Ising model on the honeycomb lattice, with J₁, J₄, J₅ and J₆

The infinite honeycomb lattice consists of the integer points (x, y) with x − y not divisible by 3, with metric R² = x² + xy + y². Each site has a spin σ = ±1, and H = Σ J σᵢσⱼ, counting each pair once, with couplings labelled by symmetry class.

class | R² | example | pairs per site
1 | 1 | (1,0) to (0,1) | 3/2
4 | 7 | (−2,0) to (0,1) | 3
5 | 9 | (−2,0) to (1,0) | 3
6 | 12 | (−2,0) to (0,2) | 3

Bound the ground-state energy per site, E₀, for (J₁, J₄, J₅, J₆) = (−4, 1, 1, 1), (3, −1, 1, 1), (−3, −1, 1, 1), (−10, 3, 1, −1), (−6, 1, −1, 1), (5, −1, −1, 1), (−5, 2, −2, 1) and (8, 7, 8, 2).

With spatial averages C = ⟨σᵢσⱼ⟩, the energy per site is E = (3/2)J₁C₁ + 3J₄C₄ + 3J₅C₅ + 3J₆C₆. An inequality that holds in every state of a small cluster can be averaged over all the cluster's symmetry images. That makes it a linear constraint on these moments in any configuration, periodic or not. Below, a, b, c, … are the values on a cluster's sites, in order, and brackets give the classes of their pairs. Each step adds a constraint that the last optimum violates, and minimizes E again. The steps were picked from a wider search, with the final certificate known.

For (−4, 1, 1, 1), E = −6C₁ + 3C₄ + 3C₅ + 3C₆. Term by term, E ≥ −15 at the moments (C₁, C₄, C₅, C₆) = (1, −1, −1, −1).
On the triangle a (1,−1), b (−2,0), c (0,2) [ab, ac in class 4; bc in 6], ⟨(a+b+c)²⟩ = 3 + 4C₄ + 2C₆ ≥ 1, as the sum is odd, so L₁ = 1 + 2C₄ + C₆ ≥ 0. It was −2 at the last optimum; now linear programming gives E ≥ −12 at (1, 0, −1, −1).
On the equilateral triangle a (0,1), b (3,1), c (0,4) [all pairs in class 5], (a+b+c)² ≥ 1 gives L₂ = 1 + 3C₅ ≥ 0. It was −2; now E ≥ −10 at (1, 0, −1/3, −1).
On (2,−2), (−2,0), (0,2) [all pairs in class 6], (a+b+c)² ≥ 1 gives L₃ = 1 + 3C₆ ≥ 0. It was −2; now E ≥ −9 at (1, −1/3, −1/3, −1/3).
On the parallelogram a (0,1), b (−1,1), c (2,0), d (1,0) [ab, cd, da in 1; bc in 4], one of a = b, b ≠ c, c = d, d = a must fail. Their failure rates obey 3(1 − C₁)/2 + (1 + C₄)/2 ≥ 1, or L₄ = 2 − 3C₁ + C₄ ≥ 0. It was −4/3; now E ≥ −19/3 at (5/9, −1/3, −1/3, −1/3).
The certificate is E + 19/3 = (1/2)L₁ + L₂ + (5/6)L₃ + 2L₄, in which no term is negative. From above, a search of periodic cells suggests σ = −1 only where x + y ≡ 0, 1, 2 mod 6 (12-site cell). Per cell 4 of 18, 24 of 36, 24 of 36 and 24 of 36 pairs are antiparallel, which matches the optimum, so E₀ = −19/3.
Relative to the ordering energy (a uniformly random configuration’s energy minus this one’s), 19/3, the gap went 137%, 89%, 58%, 42%, 0, and dropping one constraint reopens it to 11% (L₁), 32% (L₂), 26% (L₃) or 42% (L₄). For general couplings the multipliers are (J₁ + 6J₄)/4 on L₁, J₅ on L₂, (12J₆ − J₁ − 6J₄)/12 on L₃ and −J₁/2 on L₄. Varying J₄ alone, the proof holds for 2/3 ≤ J₄ ≤ 8/3. Below 2/3 the structure is beaten by σ = −1 only where x − y ≡ 1, 2, 4, 5 mod 12 (8-site cell), with moments (2/3, 0, −1/3, −1/3).

For (3, −1, 1, 1), E = (9/2)C₁ − 3C₄ + 3C₅ + 3C₆. With L₁ to L₄, E ≥ −19/2 at (−1, 1, −1/3, −1/3).
On the sites of L₁, (b+c−a)² ≥ 1 gives L₅ = 1 − 2C₄ + C₆ ≥ 0. It was −4/3; now E ≥ −15/2 at (−1, 1/3, −1/3, −1/3).
On the parallelogram a (2,0), b (−1,1), c (0,1), d (1,0) [bc, cd, da in 1; ab in 4], one of a = b, b ≠ c, c ≠ d, d ≠ a must fail. Their failure rates obey (1 − C₄)/2 + 3(1 + C₁)/2 ≥ 1, or L₆ = 2 + 3C₁ − C₄ ≥ 0. It was −4/3; now E ≥ −11/2 at (−5/9, 1/3, −1/3, −1/3).
The certificate is E + 11/2 = L₂ + (3/4)L₃ + (3/4)L₅ + (3/2)L₆. Take σ = −1 only at (0,−1), (2,0), (−1,1), (0,1), (1,2), (1,3), with periods (3,−3), (3,3) (12-site cell). Per cell 14 of 18, 12 of 36, 24 of 36 and 24 of 36 pairs are antiparallel, which matches the optimum, so E₀ = −11/2.
Relative to the ordering energy, 11/2, the gap went 73%, 36%, 0, and dropping one constraint reopens it to 36% (L₂), 27% (L₃), 18% (L₅) or 36% (L₆). As C₄ = 1/3 + (1/6)L₃ − (1/2)L₅, any configuration within ε of E₀ has 1/3 − (2/3)ε ≤ C₄ ≤ 1/3 + (2/9)ε.

For (−3, −1, 1, 1), E = −(9/2)C₁ − 3C₄ + 3C₅ + 3C₆. With L₁ to L₆, E ≥ −13/2 at (7/9, 1/3, −1/3, −1/3).
On (0,−2), (1,0), (2,0) [bc in 1; ab in 4; ac in 6], (a−b+c)² ≥ 1 gives L₇ = 1 − C₁ − C₄ + C₆ ≥ 0. It was −4/9; now E ≥ −11/2 at (1, 1, −1/3, 1).
On (−2,0), (1,0), (0,1) [bc in 1; ac in 4; ab in 5], (a+b−c)² ≥ 1 gives L₈ = 1 − C₁ − C₄ + C₅ ≥ 0. It was −4/3; now E ≥ −5 at (2/3, 0, −1/3, −1/3).
The certificate is E + 5 = (7/8)L₂ + (3/8)L₄ + 3L₇ + (3/8)L₈. Take σ = −1 only where x − y ≡ 1, 2, 4, 5 mod 12 (8-site cell). Per cell 2 of 12, 12 of 24, 16 of 24 and 16 of 24 pairs are antiparallel, which matches the optimum, so E₀ = −5.
Relative to the ordering energy, 5, the gap went 30%, 10%, 0, and dropping one constraint reopens it to 10% (L₄), 3.3% (L₇) or 10% (L₈). Dropping just L₂ costs nothing. For general couplings the multipliers are (J₁ + 6J₄ + 8J₅ + 8J₆)/8 on L₂, (6J₄ − 3J₁)/8 on L₄, 3J₆ on L₇ and (−3J₁ − 18J₄ − 24J₆)/8 on L₈. Varying J₆ alone, the proof holds for 1/8 ≤ J₆ ≤ 9/8. Below 1/8 the structure is beaten by σ = +1 everywhere, with moments (1, 1, 1, 1).

For (−10, 3, 1, −1), E = −15C₁ + 9C₄ + 3C₅ − 3C₆. With L₁ to L₈, E ≥ −18 at (1/3, −1, −1/3, 1).
On the sites of L₇, (a+b−c)² ≥ 1 gives L₉ = 1 − C₁ + C₄ − C₆ ≥ 0. It was −4/3; now E ≥ −13 at (1/2, −1/2, −1/3, 0).
On a (−2,0), b (−1,0), c (1,0), d (0,1), e (−3,2), f (0,2) [ab, cd, df in 1; ae, bd, cf in a further class 2, with R² = 3; bc, be in a further class 3, with R² = 4; ad, bf, de in 4; ac, ef in 5; af, ce in 6], ⟨(a−b−c+2d+e−f)²⟩ = 9 − 10C₁ + 10C₄ − 4C₅ − 4C₆ ≥ 1, so L₁₀ = 4 − 5C₁ + 5C₄ − 2C₅ − 2C₆ ≥ 0. It was −1/3; now E ≥ −38/3 at (5/9, −1/3, −1/3, 1/9).
The certificate is E + 38/3 = (5/3)L₂ + 3L₄ + L₉ + L₁₀. Take σ = −1 only at (0,−1), (1,−1), (−1,0), (1,0), (−1,1), (0,1), with periods (3,3), (−3,6) (18-site 3×3 cell). Per cell 6 of 27, 36 of 54, 36 of 54 and 24 of 54 pairs are antiparallel, which matches the optimum, so E₀ = −38/3.
Relative to the ordering energy, 38/3, the gap went 42%, 2.6%, 0, and dropping one constraint reopens it to 18% (L₂), 17% (L₄), 2.6% (L₉) or 2.6% (L₁₀). The simpler choice of σ = −1 only where x + y ≡ 0, 1, 2 mod 6 (12-site cell) has moments (5/9, −1/3, −1/3, −1/3), so the certificate's nonzero terms are L₉ = 4/9 and L₁₀ = 8/9, and it lies 4/9 + 8/9 = 4/3 above the lower bound.

For (−6, 1, −1, 1), E = −9C₁ + 3C₄ − 3C₅ + 3C₆. With L₁ to L₁₀, E ≥ −46/5 at (3/5, 1/15, 1, −1/3).
On the sites of L₈, (a−b+c)² ≥ 1 gives L₁₁ = 1 − C₁ + C₄ − C₅ ≥ 0. It was −8/15; now E ≥ −8 at (2/3, 0, 1/3, −1/3).
On a (0,−1), b (−1,0), c (1,0), d (2,0), e (0,1), f (−2,2), g (0,2) [ab, cd, ce, eg in 1; ac, be, bf, cg, de, ef in 2; ae, bc, dg, fg in 3; ad, af, bg, cf in 4; ag, bd in 5; df in 6], ⟨(a−b−c+d+e+f−g)²⟩ = 7 − 8C₁ + 4C₄ − 4C₅ + 2C₆ ≥ 1, so L₁₂ = 3 − 4C₁ + 2C₄ − 2C₅ + C₆ ≥ 0. It was −2/3; now E ≥ −7 at (2/3, 0, 0, −1/3).
The certificate is E + 7 = (1/4)L₃ + (3/4)L₄ + (3/4)L₇ + (3/2)L₁₂. Take σ = −1 only where x + y ≡ 0, 1, 2, 3 mod 8 (16-site cell). Per cell 4 of 24, 24 of 48, 24 of 48 and 32 of 48 pairs are antiparallel, which matches the optimum, so E₀ = −7.
Relative to the ordering energy, 7, the gap went 31%, 14%, 0, and dropping one constraint reopens it to 2.9% (L₃), 4.8% (L₄), 4.8% (L₇) or 14% (L₁₂). The simpler choice of σ = −1 only where x + y ≡ 0, 1 mod 6 (12-site cell) has moments (5/9, −1/9, 1/9, −1/3), so the certificate's nonzero terms are L₄ = 2/9 and L₇ = 2/9, and it lies (3/4)·(2/9) + (3/4)·(2/9) = 1/3 above the lower bound.

For (5, −1, −1, 1), E = (15/2)C₁ − 3C₄ − 3C₅ + 3C₆. With L₁ to L₁₂, E ≥ −55/6 at (−5/9, 1/3, 1, −1/3).
On the sites of L₈, (b+c−a)² ≥ 1 gives L₁₃ = 1 + C₁ − C₄ − C₅ ≥ 0. It was −8/9; now E ≥ −15/2 at (−7/9, −1/3, 5/9, −1/3).
On the sites of L₇, (a+b+c)² ≥ 1 gives L₁₄ = 1 + C₁ + C₄ + C₆ ≥ 0. It was −4/9; now E ≥ −7 at (−2/3, 0, 1/3, −1/3).
On the sites of L₁₂, ⟨(c+d+e+f+g−a−b)²⟩ = 7 + 8C₁ − 4C₄ − 4C₅ + 2C₆ ≥ 1, so L₁₅ = 3 + 4C₁ − 2C₄ − 2C₅ + C₆ ≥ 0. It was −2/3; now E ≥ −6 at (−2/3, 0, 0, −1/3).
The certificate is E + 6 = (3/8)L₃ + (3/8)L₆ + (3/8)L₁₄ + (3/2)L₁₅. Take σ = −1 only where 7x − y ≡ 1, 2, 5, 7, 11, 16, 20, 22 mod 24 (16-site cell). Per cell 20 of 24, 24 of 48, 24 of 48 and 32 of 48 pairs are antiparallel, which matches the optimum, so E₀ = −6.
Relative to the ordering energy, 6, the gap went 53%, 25%, 17%, 0, and dropping one constraint reopens it to 5.0% (L₃), 2.8% (L₆), 2.8% (L₁₄) or 17% (L₁₅). For general couplings the multipliers are (6J₅ + 8J₆ − J₁ − 6J₄)/8 on L₃, (3J₁ − 6J₄ + 18J₅)/8 on L₆, (3J₁ + 18J₄ − 6J₅)/8 on L₁₄ and −3J₅/2 on L₁₅. Varying J₄ alone, the proof holds for −7/6 ≤ J₄ ≤ −1/2. Above −1/2 the structure is beaten by σ = −1 only where x − y ≡ 1 mod 3 (2-site cell), with moments (−1, −1, 1, 1).

For (−5, 2, −2, 1), E = −(15/2)C₁ + 6C₄ − 6C₅ + 3C₆. With L₁ to L₁₅, E ≥ −15/2 at (1/3, −1/3, 1/3, −1/3).
The certificate is E + 15/2 = (3/4)L₃ + (9/2)L₁₁ + (3/4)L₁₂. Take σ = −1 only where y ≡ 0, 1 mod 4 (8-site cell). Per cell 4 of 12, 16 of 24, 8 of 24 and 16 of 24 pairs are antiparallel, which matches the optimum, so E₀ = −15/2.
Relative to the ordering energy, 15/2, dropping one constraint reopens the gap to 20% (L₃), 20% (L₁₁) or 6.7% (L₁₂). For general couplings the multipliers are (3J₄ + 3J₅)/2 on L₁, (J₁ − 2J₄ − 4J₅ + 4J₆)/4 on L₃, (3J₁ − 12J₅)/2 on L₁₁ and (6J₅ − 3J₁)/4 on L₁₂. Varying J₅ alone, the proof holds for −2 ≤ J₅ ≤ −5/4.

For (8, 7, 8, 2), E = 12C₁ + 21C₄ + 24C₅ + 6C₆. With L₁ to L₁₅, E ≥ −35 at (−1, −1, −1/3, 1).
On the sites of L₈, (a+b+c)² ≥ 1 gives L₁₆ = 1 + C₁ + C₄ + C₅ ≥ 0. It was −4/3; now E ≥ −21 at (−1/3, −1/3, −1/3, −1/3).
On a (2,−2), b (−2,0), c (−1,0), d (0,1), e (0,2) [bc, de in 1; cd in 2; ac, ad, bd, ce in 4; ab, ae, be in 6], ⟨(a+b+c+d+e)²⟩ = 5 + 4C₁ + 8C₄ + 6C₆ + 2C₂ ≥ 1, so 2 + 2C₁ + 4C₄ + 3C₆ + C₂ ≥ 0. On a (0,−1), b (−2,0), c (1,0), d (−3,2), e (0,2) [ab, ac, bd, ce in 2; ad, ae, bc, de in 5; be, cd in 6], ⟨(a−b−c+d+e)²⟩ = 5 + 8C₅ − 4C₆ − 8C₂ ≥ 1, so 1 + 2C₅ − C₆ − 2C₂ ≥ 0. Adding these two with weights 2 and 1 cancels C₂ and leaves L₁₇ = 5 + 4C₁ + 8C₄ + 2C₅ + 5C₆ ≥ 0. It was −4/3; now E ≥ −61/3 at (−1/9, −5/9, −1/3, 1/9).
The certificate is E + 61/3 = (7/2)L₁ + (13/3)L₂ + 10L₁₆ + (1/2)L₁₇. Take σ = −1 only at (0,−1), (1,−1), (−1,0), (1,0), (5,0), (−1,1), (0,1), (1,2), (0,4), with periods (3,3), (−3,6) (18-site 3×3 cell). Per cell 15 of 27, 42 of 54, 36 of 54 and 24 of 54 pairs are antiparallel, which matches the optimum, so E₀ = −61/3.
Relative to the ordering energy, 61/3, the gap went 72%, 3.3%, 0, and dropping one constraint reopens it to 3.3% (L₁), 43% (L₂), 37% (L₁₆) or 3.3% (L₁₇). As C₁ = −1/9 − (5/6)L₁ − (2/9)L₂ + (1/3)L₁₆ + (1/6)L₁₇, any configuration within ε of E₀ has −1/9 − (5/21)ε ≤ C₁ ≤ −1/9 + (1/3)ε.

The searches whose results were kept took 0.9 s.